Raising a lower bound one operator at a time: two C–H σ bonds and one unpaired electron of the radical cation of dimethylamine, with one electron added

C₂H₇N⁺, the radical cation of dimethylamine (SMILES CNC, with its heavy atoms numbered from the left). Bond lengths in Å: C1–H5, C3–H8 1.10. We keep 5 electrons in 5 localized ROHF/def2-SVP orbitals of the doublet, and freeze the other 20. Filled in the mean field: 1 = σ(C1–H5), 2 = σ(C3–H8). Half filled: 3 = p(N). Empty: 4 = σ*(C1–H5), 5 = σ*(C3–H8).

Let a_p and b_p remove an up and a down electron from orbital p, and E_pq = a_p†a_q + b_p†b_q. Then H = Σ h_pq E_pq + ½ Σ (pq|rs) (E_pq E_rs − δ_qr E_ps) is defined by these rounded integrals, with h_pq = h_qp and (pq|rs) = (qp|rs) = (rs|pq). Any others are set to zero. That can drop small repulsion integrals. With that and the rounding, this H is only a model of the active space. Energies are in millihartree.
h11 = −2197, h22 = −2197, h33 = −1926, h44 = −1307, h55 = −1307, h12 = 8, h13 = 37, h14 = −77, h15 = −4, h23 = −37, h24 = −4, h25 = −77, h34 = 2, h35 = −2, h45 = −10
(11|11) = 675, (11|22) = 163, (11|33) = 306, (11|44) = 621, (11|55) = 160, (22|22) = 675, (22|33) = 306, (22|44) = 160, (22|55) = 621, (33|33) = 611, (33|44) = 291, (33|55) = 291, (44|44) = 627, (44|55) = 156, (55|55) = 627
(13|13) = 27, (14|14) = 147, (23|23) = 27, (25|25) = 147, (34|34) = 12, (35|35) = 12
(11|12) = 5, (11|13) = 69, (11|14) = 10, (11|15) = −2, (11|23) = 25, (11|25) = 15, (11|34) = −22, (11|35) = −14, (22|12) = 5, (22|13) = −25, (22|14) = 15, (22|23) = −69, (22|24) = −2, (22|25) = 10, (22|34) = 14, (22|35) = 22, (33|12) = −9, (33|13) = −59, (33|14) = 30, (33|15) = 6, (33|23) = 59, (33|24) = 6, (33|25) = 30, (33|34) = 37, (33|35) = −37, (33|45) = −4, (44|12) = 4, (44|13) = 63, (44|14) = −6, (44|15) = −2, (44|23) = 23, (44|25) = 15, (44|34) = −26, (44|35) = −13, (55|12) = 4, (55|13) = −23, (55|14) = 15, (55|23) = −63, (55|24) = −2, (55|25) = −6, (55|34) = 13, (55|35) = 26
(12|13) = 3, (12|23) = −3, (13|14) = −14, (13|15) = −2, (13|23) = −7, (13|25) = −3, (13|34) = −12, (13|35) = 5, (14|23) = 3, (14|24) = 2, (14|25) = 2, (14|34) = 30, (14|35) = −2, (14|45) = −2, (15|25) = 2, (23|24) = 2, (23|25) = 14, (23|34) = 5, (23|35) = −12, (25|34) = 2, (25|35) = −30, (25|45) = −2, (34|35) = −3

Here we add one electron, and keep the same orbitals and geometry.

E₀ is the lowest energy of this finite-basis H for N↑ = 3 up and N↓ = 3 down electrons. Write u_p = a_p†a_p and d_p = b_p†b_p for the occupations. ⟨H⟩ is linear in the moments, the expectation values of normal-ordered products, which make up the reduced density matrices (RDMs). As H is real, we can take the state to be real, so that a product and its adjoint have the same moment. We also average every state over exchanging up and down, so that ⟨d1⟩ = ⟨u1⟩ and so on. Minimizing ⟨H⟩ over all values of the moments that meet a chosen set of necessary conditions is a semidefinite program, and gives a lower bound (the variational 2-RDM method, or bootstrap).

The N-representability conditions that we impose are:
- Sum rules: ⟨(N↑ − 3)X⟩ = ⟨(N↓ − 3)X⟩ = 0, where X is 1, a_p†a_q or b_p†b_q.
- Box bounds: a product of occupations has a moment between 0 and 1, and any other moment is within ±0.5.
- ⟨A†A⟩ ≥ 0 for each single operator A that is a product of one or two creators or annihilators.
- The square O†O has ⟨O†O⟩ ≥ 0 for every real combination O of the operators in a chosen basis, so that their moment matrix ⟨A†B⟩ is positive semidefinite. It has a block for each way of changing N↑ and N↓, up to exchanging them: a†a (with b†b and 1), a†b, aa, ba, a†a†, a†b†, a and a†. Complete blocks give the P (pair), Q (hole pair) and G (particle–hole) conditions.

This H is small enough to diagonalize, so we do that first. To make a trial state, we take the main kets of the exact lowest state, and optimize and round their amplitudes. This trial state, which we don't normalize, gives an upper bound. In its kets, pq creates the singlet pair a_p†b_q† + a_q†b_p†, and pp creates a_p†b_p†.
ψ = 1000|11 22 33⟩ − 85|11 33 55⟩ − 85|22 33 44⟩ − 56|11 22 34⟩ + 56|11 22 35⟩ − 33|11 25 33⟩ − 33|14 22 33⟩ − 22|11 23 55⟩ + 22|13 22 44⟩ − 11|11 22 44⟩ − 11|11 22 55⟩ + 7|33 44 55⟩ + 5|11 34 55⟩ − 5|22 35 44⟩ − 3|11 24 33⟩ + 3|14 33 55⟩ − 3|15 22 33⟩ + 3|25 33 44⟩ + 2|12 33 44⟩ + 2|12 33 55⟩ − 2|13 44 55⟩ + 2|23 44 55⟩ + |11 24 55⟩ − |13 25 44⟩ + |14 23 55⟩ + |15 22 44⟩
Its energy is U ≈ −7727.368, and its correlation energy, counted from the determinant of its most occupied natural orbitals, is 28. The orbitals hold 1.98, 1.98, 1.99, 0.02 and 0.02 electrons, each rounded separately. By the gap we mean U minus the lower bound, and by a gain or loss a rise or fall of the lower bound. We also solve with complete blocks beforehand, and use that bound and E₀ to judge our progress and decide when to stop.

We start with the operators that come nearest to annihilating ψ, those whose ⟨A†A⟩ in ψ is under 0.1 times its average over all states with this number and spin:
Block a†a: all but the constant, u1, u2, u3, a4†a1, a4†a2, a4†a3, a5†a1, a5†a2, a5†a3, d1, d2, d3, b4†b1, b4†b2, b4†b3, b5†b1, b5†b2 and b5†b3
Block a†b: all but a4†b1, a4†b2, a4†b3, a5†b1, a5†b2 and a5†b3
Block aa: all but a2a1, a3a1 and a3a2
Block ba: all but b1a1, b2a1, b3a1, b1a2, b2a2, b3a2, b1a3, b2a3 and b3a3
Block a†a†: all but a4†a5†
Block a†b†: all but a4†b4†, a4†b5†, a5†b4† and a5†b5†
Block a: a4, a5
Block a†: a1†, a2†, a3†
The bound is then −8447.

At each step we look for single operators or small groups that would rule out the current minimizer, and shortlist them, mainly by cheap estimates that use ψ. We try each candidate by solving again, and keep the one that raises the bound most per operator. Those that we show or work through are picked afterwards: the winner, and a sample that favours large gains and violations. Choices are made before rounding, and ties or very near ties are broken arbitrarily. Gains, losses and computed bounds follow from the rounded gaps, so a very small gain or loss shows as zero. Moments, matrix entries, weights and other diagnostics are each rounded from unrounded values, so they can disagree in the last digits, or show as zero when small. Numbers are computed in floating point unless they are called proved. Proved bounds are rounded outwards, and the windows between them come from the printed numbers, as do percentages. By the minimizer we mean the optimal moments, taken near their analytic centre if they aren't unique.

The dual solution is a certificate: it writes ⟨H⟩ as the bound plus nonnegative terms, such as weighted squares. A term's slack is its value in ψ, so the slacks add up to the gap and show where the bound, or ψ, falls short. In a tight certificate, an operator's square can therefore have a large weight only if the operator nearly annihilates ψ. A certificate's split into squares isn't unique, so squares that we quote in different places can come from different splits.

Step 1. The gap is 720. We try 30 candidates, and show 15.
Slack in each block or other part of the certificate, leaving out any that rounds to zero: box bounds 686, single operators 11, a†a 6, a†b 3, aa 1, ba 2, a†a† 1, a†b† 10.
Terms with most slack, taking at most one from each block: 294(0.5 + ⟨a1†b1†b4a4⟩) has 122; 294(0.5 + ⟨a2†b2†b5a5⟩) has 122.
(a) The minimizer has ⟨a1†b2†b4a4⟩ = −0.5 (0.00 in ψ; coefficient 8 in ⟨H⟩, counting every term with this moment), ⟨a1†b1†b4a4⟩ = −0.5 (−0.08 in ψ; coefficient 294 in ⟨H⟩), ⟨u1⟩ = 1, ⟨u4⟩ = 0, ⟨u1u4⟩ = 0, ⟨u2u4⟩ = 0 and ⟨u4a1†a2⟩ = 0. For O = a1†a4 + a2†a4 + 0.7 b4†b1,
⟨O†O⟩ = [⟨u4⟩ − ⟨u1u4⟩] + [⟨u4⟩ − ⟨u2u4⟩] + 0.49[⟨u1⟩ − ⟨u1u4⟩] − 2⟨u4a1†a2⟩ + 1.4⟨a1†b1†b4a4⟩ + 1.4⟨a1†b2†b4a4⟩ = 0.00 + 0.00 + 0.49 + 0.00 − 0.70 − 0.70 = −0.91, against 0.37 in ψ.
Adding b4†b1 would constrain ⟨a1†b1†b4a4⟩, ⟨a1†b3†b4a4⟩, ⟨a1†a4⟩, ⟨u1a3†a4⟩ and 5 more, whose box-bound terms have slack 122 + 57 + 10 + 10 + 20 = 219. It gains 341.
(b) The minimizer has ⟨a1†b2†b4a4⟩ = −0.5 (0.00 in ψ; coefficient 8 in ⟨H⟩) and ⟨a1†b1†b4a4⟩ = −0.5 (−0.08 in ψ; coefficient 294 in ⟨H⟩). For A = a1†b1†, B = a1†b2† and C = a4†b4†,
⟨A†A⟩ = 1 − 2⟨u1⟩ + ⟨u1d1⟩ = 0
⟨A†B⟩ = −⟨a1†a2⟩ + ⟨d1a1†a2⟩ = 0, ⟨B†B⟩ = 1 − ⟨u1⟩ − ⟨u2⟩ + ⟨u1d2⟩ = 0
⟨A†C⟩ = ⟨a1†b1†b4a4⟩ = −0.5, ⟨B†C⟩ = ⟨a1†b2†b4a4⟩ = −0.5, ⟨C†C⟩ = 1 − 2⟨u4⟩ + ⟨u4d4⟩ = 1
So O = A + B + 0.7C has ⟨O†O⟩ = −0.91, against 0.37 in ψ.
Adding a4†b4† would constrain ⟨a1†b1†b4a4⟩, ⟨a1†b3†b4a4⟩, ⟨a3†b3†b4a4⟩, ⟨a1†a4⟩ and 2 more, whose box-bound terms have slack 122 + 57 + 12 + 10 + 14 = 215. It gains 345.
(c) The minimizer has ⟨a1†b2†b5a5⟩ = −0.5 (0.00 in ψ; coefficient 8 in ⟨H⟩), ⟨u2⟩ = 1, ⟨u5⟩ = 0, ⟨u1d2⟩ = 1 and ⟨u5d5⟩ = 0. For O = a1†b2† + 0.4 a5†b5†,
⟨O†O⟩ = [1 − ⟨u1⟩ − ⟨u2⟩ + ⟨u1d2⟩] + 0.16[1 − 2⟨u5⟩ + ⟨u5d5⟩] + 0.8⟨a1†b2†b5a5⟩ = 0.00 + 0.16 − 0.40 = −0.24, against 0.16 in ψ.
Adding a5†b5† would constrain ⟨a2†b2†b5a5⟩, ⟨a2†b3†b5a5⟩, ⟨a3†b3†b5a5⟩, ⟨a2†a5⟩ and 2 more, whose box-bound terms have slack 122 + 57 + 12 + 10 + 14 = 215. It gains 345.
Gains from other candidates: u2, b4†b1 and b5†b2 → 664; u3 → 271; a4†a1 → 341; a5†a2 → 341; d1 → 271; d3, b4†b1 and b5†b2 → 664; b5†b2 → 341; a4†b1 → 331; a4†b3 → 280; a5†b2 → 331; a4†a5† → 277; a1 and a2 → 130.
We keep a4†b4†, which puts a pair into σ*(C1–H5). To see why a1†b1† and a4†b4† go together, note that a1†b1†|22 33 44⟩ = a4†b4†|11 22 33⟩. These kets have amplitudes −85 and 1000 in ψ, so they cancel in a1†b1† + 0.085 a4†b4†. Its square averages to 0.000001 in ψ, against 0.0071 for a1†b1† alone. The new certificate has a4†b4† in the square of a1†b1† − 0.24 a1†b4† − 0.24 a3†b4† + 0.14 a4†b4† + …, with weight 1037, and its cross terms with a4†b4† supply all of the coefficient 294 of ⟨a1†b1†b4a4⟩ in ⟨H⟩.

Step 2. The gap is 375. We try 32 candidates, and show 13.
Slack by part: box bounds 356, a†a 2, a†b 4, ba 4, a†b† 9.
Terms with most slack: 294(0.5 + ⟨a2†b2†b5a5⟩) has 122; 120(0.5 − ⟨a2†b3†b5a5⟩) has 57.
(a) The minimizer has ⟨d2a2†a5⟩ = −0.50 (−0.03 in ψ; coefficient 40 in ⟨H⟩), ⟨a2†b2†b5a5⟩ = −0.5 (−0.08 in ψ; coefficient 294 in ⟨H⟩), ⟨u2d2⟩ = 1.00, ⟨u2d5⟩ = 0.00, ⟨u5d5⟩ = 0 and ⟨d5a2†a5⟩ = 0.00. For O = b5a2 + b5a5 + 0.7 b2a2,
⟨O†O⟩ = ⟨u2d5⟩ + ⟨u5d5⟩ + 0.49⟨u2d2⟩ + 2⟨d5a2†a5⟩ + 1.4⟨d2a2†a5⟩ + 1.4⟨a2†b2†b5a5⟩ = 0.00 + 0.00 + 0.49 + 0.00 − 0.70 − 0.70 = −0.91, against 0.35 in ψ.
Adding b2a2 would constrain ⟨a2†b2†b5a5⟩, whose box-bound term has slack 122. It gains 184.
(b) The minimizer has ⟨a1†b2†b5a5⟩ = −0.5 (0.00 in ψ; coefficient 8 in ⟨H⟩) and ⟨a2†b2†b5a5⟩ = −0.5 (−0.08 in ψ; coefficient 294 in ⟨H⟩). For A = a1†b2†, B = a2†b2† and C = a5†b5†,
⟨A†A⟩ = 1 − ⟨u1⟩ − ⟨u2⟩ + ⟨u1d2⟩ = 0.00
⟨A†B⟩ = −⟨a1†a2⟩ + ⟨d2a1†a2⟩ = 0, ⟨B†B⟩ = 1 − 2⟨u2⟩ + ⟨u2d2⟩ = 0
⟨A†C⟩ = ⟨a1†b2†b5a5⟩ = −0.5, ⟨B†C⟩ = ⟨a2†b2†b5a5⟩ = −0.5, ⟨C†C⟩ = 1 − 2⟨u5⟩ + ⟨u5d5⟩ = 0.99
So O = A + B + 0.7C has ⟨O†O⟩ = −0.91, against 0.37 in ψ.
Adding a5†b5† would constrain ⟨a2†b2†b5a5⟩, ⟨a2†b3†b5a5⟩, ⟨a3†a5⟩, ⟨a3†b3†b5a5⟩ and ⟨a1†b2†b5a5⟩, whose box-bound terms have slack 122 + 57 + 37 + 12 + 4 = 232. It gains 332.
Gains from other candidates: u3 → 133; u3, b5†b2 and b5†b3 → 363; a4†a1 → 17; a5†a2 → 323; b5†b2 → 323; b5†b3 → 212; a5†b2 → 316; b2a3 → 183; a5†b4† → 148; a1, a2 and a3 → 122; a3 → 58.
We keep a5†b5†, which puts a pair into σ*(C3–H8). Note that a2†b2†|11 33 55⟩ = a5†b5†|11 22 33⟩. These kets have amplitudes −85 and 1000 in ψ, so they cancel in a2†b2† + 0.085 a5†b5†. Its square averages to 0.000001 in ψ, against 0.0071 for a2†b2† alone. The new certificate has a5†b5† in the square of a2†b2† − 0.24 a2†b5† + 0.24 a3†b5† + 0.18 a5†b5† + …, with weight 807, and its cross terms with a5†b5† supply all of the coefficient 294 of ⟨a2†b2†b5a5⟩ in ⟨H⟩.

Step 3. The gap is 43.2. We try 30 candidates, and show 15.
Slack by part: box bounds 30.0, a†a 3.7, a†b 0.3, ba 2.3, a†a† 0.3, a†b† 6.6.
(a) The minimizer has ⟨a1†b3†b5a4⟩ = 0.5 (0.00 in ψ; coefficient −8 in ⟨H⟩) and ⟨a2†b3†b4a5⟩ = −0.5 (0.00 in ψ; coefficient 8 in ⟨H⟩). For A = a1†b3†, B = a3†b2† and C = a4†b5†,
⟨A†A⟩ = 1 − ⟨u1⟩ − ⟨u3⟩ + ⟨u1d3⟩ = 0.00
⟨A†B⟩ = ⟨a1†b3†b2a3⟩ = 0.00, ⟨B†B⟩ = 1 − ⟨u2⟩ − ⟨u3⟩ + ⟨u2d3⟩ = 0.00
⟨A†C⟩ = ⟨a1†b3†b5a4⟩ = 0.5, ⟨B†C⟩ = ⟨a2†b3†b4a5⟩ = −0.5, ⟨C†C⟩ = 1 − ⟨u4⟩ − ⟨u5⟩ + ⟨u4d5⟩ = 0.97
So O = A − B − 0.7C has ⟨O†O⟩ = −0.92, against 0.48 in ψ.
Adding a4†b5† would constrain ⟨a3†b3†b5a4⟩, ⟨a1†b2†b5a4⟩, ⟨a1†b3†b5a4⟩ and ⟨a2†b3†b4a5⟩, whose box-bound terms have slack 6.0 + 4.0 + 4.0 + 4.0 = 18.0. It gains 22.5.
(b) The minimizer has ⟨a1†b3†b5a4⟩ = 0.5 (0.00 in ψ; coefficient −8 in ⟨H⟩) and ⟨a2†b3†b4a5⟩ = −0.5 (0.00 in ψ; coefficient 8 in ⟨H⟩). For A = a2†b3†, B = a3†b1† and C = a5†b4†,
⟨A†A⟩ = 1 − ⟨u2⟩ − ⟨u3⟩ + ⟨u2d3⟩ = 0.00
⟨A†B⟩ = ⟨a1†b3†b2a3⟩ = 0.00, ⟨B†B⟩ = 1 − ⟨u1⟩ − ⟨u3⟩ + ⟨u1d3⟩ = 0.00
⟨A†C⟩ = ⟨a2†b3†b4a5⟩ = −0.5, ⟨B†C⟩ = ⟨a1†b3†b5a4⟩ = 0.5, ⟨C†C⟩ = 1 − ⟨u4⟩ − ⟨u5⟩ + ⟨u4d5⟩ = 0.97
So O = A − B + 0.7C has ⟨O†O⟩ = −0.92, against 0.48 in ψ.
Adding a5†b4† would constrain ⟨a3†b3†b5a4⟩, ⟨a1†b2†b5a4⟩, ⟨a1†b3†b5a4⟩ and ⟨a2†b3†b4a5⟩, whose box-bound terms have slack 6.0 + 4.0 + 4.0 + 4.0 = 18.0. It gains 22.5.
(c) The minimizer has ⟨a2†a3†a5a4⟩ = 0.5 (0.00 in ψ; coefficient −8 in ⟨H⟩), ⟨u3⟩ = 0.99, ⟨u4⟩ = 0.02, ⟨u2u4⟩ = 0.02 and ⟨u3u5⟩ = 0.01. For O = b2†b4 − 0.4 b5†b3,
⟨O†O⟩ = [⟨u4⟩ − ⟨u2u4⟩] + 0.16[⟨u3⟩ − ⟨u3u5⟩] − 0.8⟨a2†a3†a5a4⟩ = 0.00 + 0.16 − 0.40 = −0.24, against 0.16 in ψ.
Adding b5†b3 would constrain ⟨a3†b3†b5a4⟩, ⟨a1†a3†a5a4⟩, ⟨a1†b3†b5a4⟩ and ⟨a2†a3†a5a4⟩, whose box-bound terms have slack 6.0 + 4.0 + 4.0 + 4.0 = 18.0. It gains 19.7.
Gains from other candidates: a4†a3 → 19.7; a5†a2 → 15.8; a5†a2, a5†a3 and b5†b2 → 31.9; a5†a3 → 19.7; b4†b3 → 19.7; b5†b2 → 15.8; a4†b3 → 13.0; a5†b3 → 13.0; a3a2 → 5.6; b3a2 → 5.1; b3a3 → 7.1; a4†a5† → 15.2.
We keep a4†b5†, which puts a pair into σ*(C1–H5) and σ*(C3–H8). Note that a4†b3†|11 22 35⟩ = −a4†b5†|11 22 33⟩. These kets have amplitudes 56 and 1000 in ψ, so they cancel in a4†b3† + 0.056 a4†b5†. Its square averages to 0.0038 in ψ, against 0.0067 for a4†b3† alone. The new certificate has a4†b5† in the square of a3†b5† − a4†b3† + 0.19 a3†b3† − 0.13 a4†b5† + …, with weight 241, and its cross terms with a4†b5† supply all of the coefficient −12 of ⟨a3†b3†b5a4⟩ in ⟨H⟩.

Step 4. The gap is 20.65. We try 30 candidates, and show 9.
Slack by part: box bounds 12.0, a†a 3.6, a†b 0.7, ba 1.7, a†a† 0.2, a†b† 2.5.
Terms with most slack: 8.0(0.5 − ⟨a1†a3†a5a4⟩) has 4.0; 8.0(0.5 − ⟨a2†a3†a5a4⟩) has 4.0; 8.0(0.5 + ⟨a1†a2†a5a4⟩) has 4.0.
(a) The minimizer has ⟨a1†a3†a5a4⟩ = 0.5 (0.00 in ψ; coefficient −8 in ⟨H⟩) and ⟨a2†a3†a5a4⟩ = 0.5 (0.00 in ψ; coefficient −8 in ⟨H⟩). For A = a1†a3†, B = a2†a3† and C = a4†a5†,
⟨A†A⟩ = 1 − ⟨u1⟩ − ⟨u3⟩ + ⟨u1u3⟩ = 0.00
⟨A†B⟩ = −⟨a1†a2⟩ + ⟨u3a1†a2⟩ = 0, ⟨B†B⟩ = 1 − ⟨u2⟩ − ⟨u3⟩ + ⟨u2u3⟩ = 0.00
⟨A†C⟩ = ⟨a1†a3†a5a4⟩ = 0.5, ⟨B†C⟩ = ⟨a2†a3†a5a4⟩ = 0.5, ⟨C†C⟩ = 1 − ⟨u4⟩ − ⟨u5⟩ + ⟨u4u5⟩ = 0.96
So O = A + B − 0.7C has ⟨O†O⟩ = −0.93, against 0.48 in ψ.
Adding a4†a5† would constrain ⟨a1†a2†a5a4⟩, ⟨a1†a3†a5a4⟩ and ⟨a2†a3†a5a4⟩, whose box-bound terms have slack 4.0 + 4.0 + 4.0 = 12.0. It gains 11.91.
(b) The minimizer has ⟨u5d5⟩ = 0.001 (0.008 in ψ), ⟨a2†b2†b5a5⟩ = −0.109 (−0.084 in ψ; coefficient 294 in ⟨H⟩) and ⟨u2d2⟩ = 0.99. For O = b5a5 + 0.1 b2a2,
⟨O†O⟩ = ⟨u5d5⟩ + 0.01⟨u2d2⟩ + 0.2⟨a2†b2†b5a5⟩ = 0.0010 + 0.0099 − 0.0218 = −0.0109, against 0.0014 in ψ.
Adding b2a2 gains 4.68.
(c) The minimizer has ⟨a1†a3†a5a4⟩ = 0.5 (0.00 in ψ; coefficient −8 in ⟨H⟩), ⟨u3⟩ = 0.99, ⟨u5⟩ = 0.02, ⟨u1u5⟩ = 0.02 and ⟨u3u4⟩ = 0.01. For O = b1†b5 + 0.4 b4†b3,
⟨O†O⟩ = [⟨u5⟩ − ⟨u1u5⟩] + 0.16[⟨u3⟩ − ⟨u3u4⟩] − 0.8⟨a1†a3†a5a4⟩ = 0.00 + 0.16 − 0.40 = −0.24, against 0.16 in ψ.
Adding b4†b3 would constrain ⟨a1†a3†a5a4⟩ and ⟨a2†a3†a5a4⟩, whose box-bound terms have slack 4.0 + 4.0 = 8.0. It gains 7.99.
Gains from other candidates: a5†a1 → 7.95; b4†b1 → 7.87; b5†b1 → 7.95; b5†b3 → 7.99; a2a1 → 3.82; a3a2 → 3.88.
We keep a4†a5†, which puts a pair into σ*(C1–H5) and σ*(C3–H8). The new certificate has a4†a5† in the square of a3†a4† + a3†a5† − 0.75 a1†a4† + 0.32 a2†a3† − 0.14 a4†a5† + …, with weight 92, and its cross terms with a4†a5† supply all of the coefficient −8 of ⟨a2†a3†a5a4⟩ in ⟨H⟩.

If a square averages to −v at the minimizer, forcing it up to zero should raise the bound by about kv²/2, where k is its stiffness. A new operator often gains more than that, since it allows other squares too. One extra solve gives the stiffness of every square: 1/k = gᵀ(∇²Φ)⁻¹g, where g is the gradient of that average with respect to the independent moments, and Φ = −μ Σ log det is the interior-point solver's barrier, summed over the blocks and scalar inequalities, at the central path's point with μ = gap/200. These estimates can be a poor guide, so we leave them out at steps where box bounds account for much of the gap, and out of a step's table, or its set of worked examples, if that has an estimate far above the gap.

Step 5. The gap is 8.74. We try 32 candidates, and show 10.
(a) The minimizer has ⟨u4d4⟩ = 0.001 (0.008 in ψ), ⟨a1†b1†b4a4⟩ = −0.109 (−0.084 in ψ; coefficient 294 in ⟨H⟩) and ⟨u1d1⟩ = 0.99. For O = b4a4 + 0.1 b1a1,
⟨O†O⟩ = ⟨u4d4⟩ + 0.01⟨u1d1⟩ + 0.2⟨a1†b1†b4a4⟩ = 0.0010 + 0.0099 − 0.0218 = −0.0109, against 0.0014 in ψ.
Adding b1a1 would give the enlarged matrix the lowest eigenvalue −0.012, whose eigenvector's square has stiffness 54000, which suggests a gain of 3.9. It gains 4.27.
(b) The minimizer has ⟨u5d5⟩ = 0.001 (0.008 in ψ), ⟨a2†b2†b5a5⟩ = −0.109 (−0.084 in ψ; coefficient 294 in ⟨H⟩) and ⟨u2d2⟩ = 0.99. For O = b5a5 + 0.1 b2a2,
⟨O†O⟩ = ⟨u5d5⟩ + 0.01⟨u2d2⟩ + 0.2⟨a2†b2†b5a5⟩ = 0.0010 + 0.0099 − 0.0218 = −0.0109, against 0.0014 in ψ.
Adding b2a2 would give eigenvalue −0.012 and stiffness 54000, so we expect 3.9. It gains 4.27.
Gains from other candidates: u1 → 0.18; u1, a5†a2 and b4†b1 → 0.62; a4†a1, d3 and b5†b2 → 0.64; a4†a2 → 0.35; d3 → 0.23; b4†b3 → 0.35; b5†b3 → 0.35; a4†b3 → 0.14.
We keep b1a1, which takes a pair from σ(C1–H5). Note that b4a4|22 33 44⟩ = b1a1|11 22 33⟩. These kets have amplitudes −85 and 1000 in ψ, so they cancel in b4a4 + 0.085 b1a1. Its square averages to 0.0011 in ψ, against 0.0082 for b4a4 alone. The new certificate has b1a1 in the square of b4a4 + 0.09 b1a1 − 0.03 b4a1 − 0.03 b1a4 + …, with weight 600, and its cross terms with b1a1 supply 104 of the coefficient 294 of ⟨a1†b1†b4a4⟩ in ⟨H⟩.

Step 6. The gap is 4.47. We try 30 candidates, and show 10.
Terms with most slack: the square of u4 + d4 − 0.9 u5 − 0.9 d5 + … with weight 36 has 1.5; the square of b4a4 + 0.09 b1a1 − 0.03 b4a1 − 0.03 b1a4 + … with weight 599 has 0.5; the square of a4†b3† − 0.93 a1†b1† − 0.88 a3†b3† − 0.81 a1†b3† + … with weight 137 has 0.45.
(a) The minimizer has ⟨a1†b3†b4a4⟩ = −0.043 (−0.022 in ψ; coefficient 120 in ⟨H⟩), ⟨d4a1†a4⟩ = 0.0026 (0.0039 in ψ; coefficient −24 in ⟨H⟩), ⟨u1d1⟩ = 0.99, ⟨u1d3⟩ = 0.98, ⟨u1d4⟩ = 0.0063, ⟨u4d4⟩ = 0.0078, ⟨d1a1†a3⟩ = 0.00, ⟨d1a1†a4⟩ = −0.029, ⟨d1a3†a4⟩ = −0.058 and ⟨a1†b1†b4a4⟩ = −0.087. For O = b4a4 + 0.5 b4a1 + 0.1 b1a1 + 0.1 b3a1,
⟨O†O⟩ = ⟨u4d4⟩ + 0.25⟨u1d4⟩ + 0.01⟨u1d1⟩ + 0.01⟨u1d3⟩ + ⟨d4a1†a4⟩ + 0.2⟨a1†b1†b4a4⟩ + 0.2⟨a1†b3†b4a4⟩ + 0.1⟨d1a1†a4⟩ + 0.1⟨d1a3†a4⟩ + 0.02⟨d1a1†a3⟩ = 0.0291 (diagonal) − 0.0321 (cross terms) = −0.0030, against 0.0035 in ψ.
Adding b3a1 would give eigenvalue −0.0041 and stiffness 84000, so we expect 0.71. It gains 1.27.
(b) The minimizer has ⟨u5d5⟩ = 0.0034 (0.008 in ψ), ⟨a2†b2†b5a5⟩ = −0.091 (−0.084 in ψ; coefficient 294 in ⟨H⟩) and ⟨u2d2⟩ = 0.99. For O = b5a5 + 0.1 b2a2,
⟨O†O⟩ = ⟨u5d5⟩ + 0.01⟨u2d2⟩ + 0.2⟨a2†b2†b5a5⟩ = 0.0034 + 0.0099 − 0.0182 = −0.0049, against 0.0014 in ψ.
Adding b2a2 would give eigenvalue −0.0052 and stiffness 67000, so we expect 0.91. It gains 0.97.
Gains from other candidates: u3, a4†a1 and b5†b2 → 1.06; a4†a1 → 0.29; a4†a1, a4†a3 and d1 → 1.43; b4†b3 → 0.38; b5†b3 → 0.15; a4†b3 → 0.10; b3a1, b1a3 and b3a3 → 1.62; b1a3 → 1.27.
We keep b3a1, which takes a pair from σ(C1–H5) and p(N). The new certificate has b3a1 in the square of b4a4 + 0.28 b4a1 − 0.27 b1a4 + 0.04 b3a1 + …, with weight 682, and its cross terms with b3a1 supply 57 of the coefficient 120 of ⟨a1†b3†b4a4⟩ in ⟨H⟩.

Step 7. The gap is 3.20. We try 31 candidates, and show 8.
Slack by part: a†a 1.31, a†b 0.47, ba 0.29, a†a† 0.33, a†b† 0.80.
Terms with most slack: the square of u5 + d5 − 0.93 u4 − 0.93 d4 + … with weight 25 has 1.0; the square of a4†b3† − 0.85 a3†b3† − 0.36 a3†b5† + 0.33 a2†b2† + … with weight 195 has 0.36; the square of a3†a4† + 0.73 a3†a5† + 0.5 a1†a3† + 0.29 a2†a3† + … with weight 89 has 0.24.
(a) The minimizer has ⟨a1†a2†a5a4⟩ = −0.06 (0.00 in ψ; coefficient 8 in ⟨H⟩) and ⟨a1†a2†a4a3⟩ = −0.0032 (0.0001 in ψ; coefficient −12 in ⟨H⟩). For A = b1†b4, B = a2†a5, C = b3†b2 and D = a4†a1,
⟨A†A⟩ = ⟨u4⟩ − ⟨u1u4⟩ = 0.0102
⟨A†B⟩ = ⟨a1†b5†b2a4⟩ = 0.0021, ⟨B†B⟩ = ⟨u5⟩ − ⟨u2u5⟩ = 0.0098
⟨A†C⟩ = −⟨a1†a2†a4a3⟩ = 0.0032, ⟨B†C⟩ = ⟨a2†b2†b5a3⟩ = 0.0047, ⟨C†C⟩ = ⟨u2⟩ − ⟨u2u3⟩ = 0.0085
⟨A†D⟩ = ⟨a1†b1†b4a4⟩ = −0.0872, ⟨B†D⟩ = ⟨a1†a2†a5a4⟩ = −0.055, ⟨C†D⟩ = ⟨a1†b3†b2a4⟩ = 0.000, ⟨D†D⟩ = ⟨u1⟩ − ⟨u1u4⟩ = 0.98
So O = A + 0.7B − 0.7C + 0.13D has ⟨O†O⟩ = −0.0031, against 0.0084 in ψ.
Adding a4†a1 would give eigenvalue −0.0053 and stiffness 30000, so we expect 0.42. It gains 0.52.
(b) The minimizer has ⟨u5d5⟩ = 0.0038 (0.008 in ψ), ⟨u2d2⟩ = 0.99 and ⟨a2†b2†b5a5⟩ = −0.089. For O = b5a5 + 0.1 b2a2,
⟨O†O⟩ = ⟨u5d5⟩ + 0.01⟨u2d2⟩ + 0.2⟨a2†b2†b5a5⟩ = 0.0038 + 0.0099 − 0.0178 = −0.0041, against 0.0014 in ψ.
Adding b2a2 would give eigenvalue −0.0046 and stiffness 49000, so we expect 0.52. It gains 0.51.
Gains from other candidates: a5†a2 → 0.44; a5†a2, d3 and b4†b1 → 1.08; d1 → 0.12; b4†b1 → 0.52; a4†b2 and a4†b3 → 0.19; a5†b2 → 0.06.
We keep a4†a1, which moves an electron from σ(C1–H5) to σ*(C1–H5). Note that b1†b4|22 33 44⟩ = a4†a1|11 22 33⟩. These kets have amplitudes −85 and 1000 in ψ, so they cancel in b1†b4 + 0.085 a4†a1. Its square averages to 0.0016 in ψ, against 0.0087 for b1†b4 alone.

Step 8. The gap is 2.676. We try 30 candidates, and show 9.
(a) The minimizer has ⟨u5d5⟩ = 0.0027 (0.008 in ψ), ⟨u2d2⟩ = 0.99 and ⟨a2†b2†b5a5⟩ = −0.089. For O = b5a5 + 0.1 b2a2,
⟨O†O⟩ = ⟨u5d5⟩ + 0.01⟨u2d2⟩ + 0.2⟨a2†b2†b5a5⟩ = 0.0027 + 0.0099 − 0.0178 = −0.0052, against 0.0014 in ψ.
Adding b2a2 would give eigenvalue −0.0056 and stiffness 50000, so we expect 0.78. It gains 0.694.
(b) The minimizer has ⟨a2†a3†a5a4⟩ = 0.027 (0.000 in ψ; coefficient −8 in ⟨H⟩). For A = b2†b5, B = a3†a4, C = a5†a2 and D = u3,
⟨A†A⟩ = ⟨u5⟩ − ⟨u2u5⟩ = 0.0099
⟨A†B⟩ = ⟨a2†b4†b3a5⟩ = 0.00161, ⟨B†B⟩ = ⟨u4⟩ − ⟨u3u4⟩ = 0.0063
⟨A†C⟩ = ⟨a2†b2†b5a5⟩ = −0.0894, ⟨B†C⟩ = −⟨a2†a3†a5a4⟩ = −0.0268, ⟨C†C⟩ = ⟨u2⟩ − ⟨u2u5⟩ = 0.99
⟨A†D⟩ = ⟨d3a2†a5⟩ = −0.0299, ⟨B†D⟩ = ⟨a3†a4⟩ = −0.057, ⟨C†D⟩ = ⟨u3a2†a5⟩ = −0.029, ⟨D†D⟩ = ⟨u3⟩ = 0.99
So O = A + 0.8B + 0.1C + 0.08D has ⟨O†O⟩ = −0.0020, against 0.0014 in ψ.
Adding u3 and a5†a2 would give eigenvalue −0.011 and stiffness 12000, so we expect 0.73. They gain 0.669, and separately they gain 0.281 and 0.278.
Gains from other candidates: a4†a3 → 0.100; a5†a2 → 0.278; b4†b2 → 0.069; b5†b2 → 0.198; a4†b2 and a4†b3 → 0.164; a4†b3 → 0.034; a5†b2 → 0.042.
We keep b2a2, which takes a pair from σ(C3–H8).

Step 9. The gap is 1.982. We try 31 candidates.
Terms with most slack: the square of b1†b4 − 0.7 b3†b2 − 0.6 a3†a2 + 0.56 a2†a5 + … with weight 92 has 0.5; the square of b4a4 + 0.41 b4a1 − 0.37 b5a5 − 0.32 b1a4 + … with weight 482 has 0.22; the square of a3†b3† − 0.51 a2†b2† − 0.42 a4†b3† − 0.34 a5†b2† + … with weight 245 has 0.20.
The off-diagonal moments that lower the minimizer's energy most, relative to ψ, are ⟨a2†b3†b5a5⟩ = 0.029 (0.022 in ψ; coefficient −120 in ⟨H⟩), ⟨d3a3†a4⟩ = −0.059 (−0.054 in ψ; coefficient 148 in ⟨H⟩), ⟨a1†b3†b4a4⟩ = −0.026 (−0.022 in ψ; coefficient 120 in ⟨H⟩) and ⟨a2†b2†b5a5⟩ = −0.0853 (−0.0836 in ψ; coefficient 294 in ⟨H⟩).
As a check, we then solve for each operator not yet in block a†a, with these gains: the constant → 0.240; u1 → 0.221; u2 → 0.217; u3 → 0.290; a4†a2 → 0.113; a4†a3 → 0.231; a5†a1 → 0.016; a5†a2 → 0.267; a5†a3 → 0.056; d1 → 0.224; d2 → 0.220; d3 → 0.281; b4†b1 → 0.032; b4†b2 → 0.058; b4†b3 → 0.107; b5†b1 → 0.004; b5†b2 → 0.221; b5†b3 → 0.112.
And for each not yet in block a†b: a4†b1 → 0.003; a4†b2 → 0.049; a4†b3 → 0.029; a5†b1 → 0.006; a5†b2 → 0.021; a5†b3 → 0.039.
And for each not yet in block ba: b2a1 → 0.021; b1a2 → 0.039; b3a2 → 0.393; b1a3 → 0.146; b2a3 → 0.383; b3a3 → 0.175.
And for each not yet in block a†b†: a5†b4† → 0.003.
The best of these is also the best of our candidates. We keep b3a2, which takes a pair from σ(C3–H8) and p(N).

Step 10. The gap is 1.589. We try 31 candidates, and show 10.
Slack by part: a†a 0.60, a†b 0.27, ba 0.27, a†a† 0.11, a†b† 0.34.
add | lowest eigenvector of the enlarged matrix | eigenvalue −v | eigenvector's square in ψ | k | kv²/2 | gain
u1 | 0.5 b1†b4 − 0.3 a3†a5 + 0.3 b3†b4 + 0.09 u1 + … | −0.0018 | 0.0025 | 76000 | 0.12 | 0.220
u3 | 0.4 b1†b4 − 0.3 a3†a5 + 0.3 b3†b4 + 0.1 u3 + … | −0.0025 | 0.0027 | 56000 | 0.18 | 0.312
u3, a5†a2 | 0.6 b2†b5 + 0.5 b1†b4 + 0.3 b3†b4 + 0.3 a3†a4 + … | −0.0084 | 0.0032 | 14000 | 0.49 | 0.639
u3, a5†a2, b4†b1 | 0.6 b2†b5 + 0.4 b1†b4 + 0.4 a1†a4 − 0.3 b3†b5 + … | −0.012 | 0.0053 | 9400 | 0.68 | 0.843
a4†a2 | 0.5 b1†b4 − 0.5 a3†a2 + 0.4 b2†b5 + 0.04 a4†a2 + … | −0.00062 | 0.0019 | 370000 | 0.071 | 0.115
a5†a2 | 0.6 b2†b5 + 0.6 b1†b4 + 0.2 b3†b1 + 0.09 a5†a2 + … | −0.0034 | 0.0031 | 40000 | 0.23 | 0.335
a5†a2, d3 | 0.6 b2†b5 + 0.5 b1†b4 + 0.3 b3†b4 + 0.3 a3†a4 + … | −0.0081 | 0.0034 | 14000 | 0.46 | 0.637
d3 | 0.4 b1†b4 − 0.4 a3†a5 + 0.3 b3†b4 + 0.1 d3 + … | −0.0024 | 0.0027 | 59000 | 0.17 | 0.294
b1a3, b2a3, b3a3 | 0.6 b5a5 + 0.5 b4a4 + 0.2 b5a2 + 0.2 b2a5 + … | −0.0016 | 0.00036 | 91000 | 0.12 | 0.313
b3a3 | 0.6 b5a5 + 0.6 b4a4 + 0.3 b5a2 + 0.05 b3a3 + … | −0.00074 | 0.00061 | 210000 | 0.057 | 0.152
We keep a5†a2, which moves an electron from σ(C3–H8) to σ*(C3–H8).

Step 11. The gap is 1.254. We try 31 candidates, and show 9.
Terms with most slack: the square of b1†b4 + b2†b5 − 0.53 b3†b4 + 0.53 b3†b5 + … with weight 105 has 0.25; the square of b4a4 + b5a5 + 0.37 b4a1 + 0.37 b5a2 + … with weight 226 has 0.15.
Off the diagonal, the energy is lowered most by ⟨a1†b3†b4a4⟩ = −0.0248 (−0.0216 in ψ; coefficient 120 in ⟨H⟩), ⟨a2†b3†b5a5⟩ = 0.0248 (0.0216 in ψ; coefficient −120 in ⟨H⟩) and ⟨a1†a2†a5a4⟩ = −0.04 (0.00 in ψ; coefficient 8 in ⟨H⟩).
add | eigenvector | −v | in ψ | k | kv²/2 | gain
1 | 0.4 b1†b4 + 0.4 b2†b5 + 0.3 b3†b4 + 0.1 + … | −0.0027 | 0.0017 | 43000 | 0.16 | 0.257
u3 | 0.5 b1†b4 + 0.5 b2†b5 + 0.3 b3†b4 + 0.1 u3 + … | −0.0032 | 0.0015 | 36000 | 0.18 | 0.304
d1 | 0.5 b1†b4 + 0.4 b2†b5 − 0.3 b3†b5 + 0.1 d1 + … | −0.0026 | 0.0017 | 43000 | 0.15 | 0.233
d3 | 0.4 b1†b4 + 0.4 b2†b5 + 0.3 b3†b4 + 0.1 d3 + … | −0.0031 | 0.0017 | 38000 | 0.18 | 0.302
d3, b4†b1 | 0.5 b2†b5 + 0.5 a1†a4 − 0.3 b3†b5 + 0.3 a3†a4 + … | −0.0068 | 0.0031 | 15000 | 0.35 | 0.497
d3, b5†b2 | 0.5 b1†b4 + 0.5 a2†a5 + 0.3 b3†b4 − 0.3 a3†a5 + … | −0.0068 | 0.0031 | 15000 | 0.35 | 0.497
a5†b3 | 0.5 a3†b5 − 0.4 a1†b1 + 0.3 a5†b5 − 0.04 a5†b3 + … | −0.00018 | 0.00015 | 150000 | 0.002 | 0.015
b1a3, b2a3, b3a3 | 0.6 b4a4 + 0.6 b5a5 + 0.3 b4a1 + 0.3 b5a2 + … | −0.0014 | 0.00024 | 110000 | 0.11 | 0.289
b3a3 | 0.6 b4a4 + 0.6 b5a5 + 0.3 b4a1 + 0.04 b3a3 + … | −0.00061 | 0.00048 | 260000 | 0.048 | 0.117
We keep u3, which counts the up electrons in p(N).

Step 12. The gap is 0.950. We try 30 candidates, and show 8.
Slack by part: a†a 0.33, a†b 0.14, ba 0.23, a†a† 0.07, a†b† 0.18.
add | eigenvector | −v | in ψ | k | kv²/2 | gain
a4†a2 | 0.7 a3†a2 − 0.3 d5 + 0.2 d4 − 0.04 a4†a2 + … | −0.00032 | 0.0013 | 74000 | 0.004 | 0.019
a4†a3 | 0.5 b1†b4 + 0.4 b3†b4 − 0.4 d4 + 0.05 a4†a3 + … | −0.0011 | 0.0012 | 58000 | 0.035 | 0.262
a5†a3 | 0.5 b2†b5 − 0.4 b3†b5 − 0.4 d5 − 0.05 a5†a3 + … | −0.0011 | 0.0012 | 58000 | 0.035 | 0.262
b4†b1 | 0.6 b2†b5 + 0.6 a1†a4 − 0.2 b3†b5 + 0.09 b4†b1 + … | −0.0035 | 0.0018 | 31000 | 0.19 | 0.204
b5†b2 | 0.6 b1†b4 + 0.6 a2†a5 + 0.2 b3†b4 + 0.09 b5†b2 + … | −0.0035 | 0.0018 | 31000 | 0.19 | 0.204
a5†b1 | 0.6 a3†b1 − 0.4 a3†b4 − 0.3 a1†b4 + 0.03 a5†b1 + … | −0.00011 | 0.00022 | 360000 | 0.002 | 0.008
a5†b2, a5†b3 | 0.7 a2†b5 − 0.4 a5†b5 − 0.3 a1†b4 + 0.3 a3†b1 + … | −0.0010 | 0.00024 | 21000 | 0.011 | 0.101
b3a3 | 0.6 b4a4 + 0.6 b5a5 + 0.3 b4a1 + 0.05 b3a3 + … | −0.0010 | 0.00065 | 190000 | 0.10 | 0.201
We keep a4†a3, which moves an electron from p(N) to σ*(C1–H5).

Step 13. The gap is 0.688. We try 26 candidates, and show 9.
Slack by part: a†a 0.21, a†b 0.09, ba 0.18, a†a† 0.07, a†b† 0.14.
add | eigenvector | −v | in ψ | k | kv²/2 | gain
u1 | 0.6 b2†b5 + 0.4 u3 − 0.4 b3†b5 − 0.4 u1 + … | −0.00042 | 0.00035 | 420000 | 0.037 | 0.078
a5†a1 | 0.6 a3†a1 + 0.5 b2†b5 + 0.4 b3†b4 + 0.04 a5†a1 + … | −0.00017 | 0.00034 | 390000 | 0.006 | 0.007
a5†a3 | 0.5 b2†b5 − 0.5 b3†b5 − 0.3 d5 − 0.05 a5†a3 + … | −0.00078 | 0.00063 | 180000 | 0.055 | 0.167
d2 | 0.4 u3 + 0.4 b1†b4 − 0.3 b3†b5 − 0.3 d2 + … | −0.00043 | 0.00044 | 420000 | 0.039 | 0.086
b4†b1 | 0.7 b2†b5 + 0.6 a1†a4 − 0.2 b3†b5 + 0.09 b4†b1 + … | −0.0024 | 0.0013 | 41000 | 0.12 | 0.134
b5†b2 | 0.6 a2†a5 + 0.6 b1†b4 + 0.2 b3†b4 + 0.09 b5†b2 + … | −0.0032 | 0.0013 | 34000 | 0.17 | 0.171
b5†b3 | 0.5 b1†b4 − 0.5 a3†a5 − 0.3 d4 − 0.04 b5†b3 + … | −0.00085 | 0.00079 | 160000 | 0.058 | 0.143
a4†b1 | 0.7 a1†b4 − 0.5 a5†b5 − 0.3 a3†b3 − 0.07 a4†b1 + … | −0.0010 | 0.00020 | 9600 | 0.005 | 0.005
a5†b4† | 0.6 a3†b5† + 0.6 a5†b3† − 0.3 a3†b4† − 0.04 a5†b4† + … | −0.00015 | 0.000047 | 850000 | 0.010 | 0.011
We keep b5†b2, which moves an electron from σ(C3–H8) to σ*(C3–H8).

Step 14. The gap is 0.517. We try 27 candidates, and show 8.
Terms with most slack: the square of b5a5 + 0.4 b5a2 + 0.4 b4a4 − 0.37 b2a5 + … with weight 436 has 0.13; the square of b1†b4 + 0.44 a3†a4 + 0.26 b3†b4 − 0.21 d4 + … with weight 586 has 0.08.
add | eigenvector | −v | in ψ | k | kv²/2 | gain
1 | 0.5 b3†b5 − 0.4 u3 − 0.4 b2†b5 + 0.4 + … | −0.00021 | 0.00014 | 1000000 | 0.022 | 0.037
b5†b1 | 0.6 b1†b4 + 0.6 b3†b1 + 0.4 a1†a4 + 0.03 b5†b1 + … | −0.000091 | 0.00011 | 950000 | 0.004 | 0.019
a4†b1 | 0.7 a1†b4 − 0.5 a5†b5 + 0.3 a3†b5 − 0.07 a4†b1 + … | −0.0012 | 0.00014 | 5600 | 0.004 | 0.005
a4†b2 | 0.6 a3†b2 + 0.4 a2†b5 + 0.4 a1†b1 − 0.03 a4†b2 + … | −0.00029 | 0.00012 | 65000 | 0.003 | 0.008
a5†b2 | 0.7 a2†b5 − 0.4 a4†b4 − 0.3 a3†b4 − 0.07 a5†b2 + … | −0.00079 | 0.000064 | 8700 | 0.003 | 0.005
b2a3 | 0.9 b5a5 + 0.3 b5a2 + 0.3 b2a5 − 0.04 b2a3 + … | −0.00021 | 0.00029 | 710000 | 0.016 | 0.030
b3a3 | 0.7 b5a5 + 0.5 b4a4 + 0.3 b5a2 + 0.04 b3a3 + … | −0.00072 | 0.00041 | 250000 | 0.065 | 0.152
a5†b4† | 0.6 a3†b5† + 0.6 a5†b3† − 0.3 a3†b4† − 0.04 a5†b4† + … | −0.00010 | 0.000042 | 910000 | 0.005 | 0.006
We keep b3a3, which takes a pair from p(N).

Step 15. The gap is 0.365. We try 27 candidates.
Slack by part: a†a 0.117, a†b 0.033, ba 0.101, a†a† 0.041, a†b† 0.073.
Terms with most slack: the square of b1†b4 − 0.6 b3†b5 + 0.41 a3†a4 + 0.29 b3†b4 + … with weight 312 has 0.07; the square of b5a5 + 0.43 b5a2 − 0.39 b2a5 + 0.27 b4a4 + … with weight 453 has 0.06.
As a check, we then solve for each operator not yet in block a†a, with these gains: the constant → 0.031; u1 → 0.041; u2 → 0.038; a4†a2 → 0.010; a5†a1 → 0.012; a5†a3 → 0.085; d1 → 0.029; d2 → 0.054; d3 → 0.006; b4†b1 → 0.023; b4†b2 → 0.008; b4†b3 → 0.023; b5†b1 → 0.021; b5†b3 → 0.112.
And for each not yet in block a†b: a4†b1 → 0.003; a4†b2 → 0.002; a4†b3 → 0.017; a5†b1 → 0.005; a5†b2 → 0.011; a5†b3 → 0.020.
And for each not yet in block ba: b2a1 → 0.014; b1a2 → 0.012; b1a3 → 0.013; b2a3 → 0.031.
The same check in block a†b† gives only gains that round to zero.
The best of these is also the best of our candidates. We keep b5†b3, which moves an electron from p(N) to σ*(C3–H8).

With 15 operators added, the bound is −7727.621 and the gap is 0.253. We stop here, because little is left to gain in this way.

To judge what completing one block would gain, we can add up kv²/2 over the negative eigenvectors that it would have at the last minimizer:
block | lowest eigenvalue | Σ kv²/2 | gain
a†a | −0.0010 | 0.090 | 0.126
a†b | −0.0012 | 0.005 | 0.055
aa | 0.0001 | 0 | 0.000
ba | −0.00034 | 0.043 | 0.066
a†b† | −0.0000012 | 0 | 0.000
Completing every block, which gives all of P, Q and G, would leave a gap of 0.099. Adding the T1 and T2 conditions as well, ⟨O†O + OO†⟩ ≥ 0 for every cubic O, would leave 0.034.

To see which of the first 14 choices still matter, we take each out of the final basis in turn:
operators | gain when added | loss if removed now
a4†b4† | 345 | 1.367
a5†b5† | 332 | 1.227
a4†b5† | 22.5 | 0.045
a4†a5† | 11.91 | 0.179
b1a1 | 4.27 | 0.957
b3a1 | 1.27 | 0.140
a4†a1 | 0.52 | 0.425
b2a2 | 0.694 | 0.992
b3a2 | 0.393 | 0.165
a5†a2 | 0.335 | 0.255
u3 | 0.304 | 0.538
a4†a3 | 0.262 | 0.117
b5†b2 | 0.171 | 0.148
b3a3 | 0.152 | 0.144

Call an orbital full if it holds over 1.5 electrons in ψ, empty if under 0.5, and otherwise half-full. This is what the bound loses when a whole class of operators is taken out of the basis, leaving aside the constant and any linear operators:
takes electrons from | puts them into | operators | loss
full | full | 22 | 1.002
empty | full | 18 | 2.96
full | empty | 5 | 1.569
empty | empty | 12 | 0.312
empty, full | – | 18 | 0.605
empty, empty | – | 5 | 7.04
full, full | – | 5 | 6.61
– | full, full | 12 | 20.01
– | empty, full | 18 | 4.98
– | empty, empty | 4 | 9.74

A cheaper search takes the candidate with the highest score per operator at each step, without trying the others. Let −v be the lowest eigenvalue that the candidate's block would have at the minimizer, and s the average in ψ of that eigenvector's square. From the same start, each score picks up to 13 operators, and stops sooner if it finds no candidate that fits. These are its picks, and the gap after each:
By the violation v: the constant → 449; a4†a1 → 243.7; a5†b5† → 38.9; a4†a3 → 11.63; b2a2 → 7.19; b5†b2 → 6.40; a4†b4† → 4.27; b1a1 → 2.240; a5†a2 → 2.111; a4†b5† → 1.589; b3a2 → 0.861; a4†a5† → 0.678; a5†a3 → 0.564.
By the relative violation v/(v + s): a4†b4† → 375; a5†b5† → 43.2; b1a1 → 39.0; b2a2 → 37.3; u3 → 33.1; a4†b5† → 14.73; b3a1 → 13.90; d3 → 13.81; a4†a5† → 2.546; b3a2 → 2.036; the constant → 1.541; a4†b1 → 1.528; a5†b2 → 1.514.
By their product v²/(v + s): a4†b4† → 375; a5†b5† → 43.2; a4†b5† → 20.65; a4†a5† → 8.74; b1a1 → 4.47; b2a2 → 3.50; u3, a4†a1, a5†a2 and b5†b2 → 2.017; b3a1 and b1a3 → 1.018; u1 → 0.845.
The search above left 0.517 after 13 operators.

The sum-of-squares certificate for the conditions that we chose, rounded to rational numbers and verified in exact arithmetic, proves E₀ ≥ −7727.622. These are some of its main squares:
weight | operator | slack
586 | a2†b2† − 0.15 a3†b2† − 0.15 a2†b3† + 0.1 a5†b5† + … | 0.002
564 | b1†b4 + 0.47 a3†a4 − 0.18 d4 + 0.15 a2†a4 + … | 0.023
555 | a1†b1† + 0.16 a1†b3† + 0.16 a3†b1† + 0.1 a4†b4† + … | 0.002
513 | b4a4 − 0.42 b1a4 + 0.29 b4a1 + 0.11 b4a3 + … | 0.036
505 | a2†a5 − 0.44 b3†b5 + 0.29 b2†b5 − 0.22 u5 + … | 0.014
472 | b5a5 − 0.41 b2a5 + 0.33 b5a2 − 0.12 b5a3 + … | 0.041
Since a2†b2† puts an electron into the nearly full σ(C3–H8), it nearly annihilates ψ, and its square averages to only 0.0071 there.

With the trial state, we have proved −7727.622 ≤ E₀ ≤ −7727.368, a window of 0.254, or 0.91% of ψ's correlation energy. Our earlier diagonalization gave E₀ ≈ −7727.402, so the lower bound is off by 0.220 and the upper by 0.034.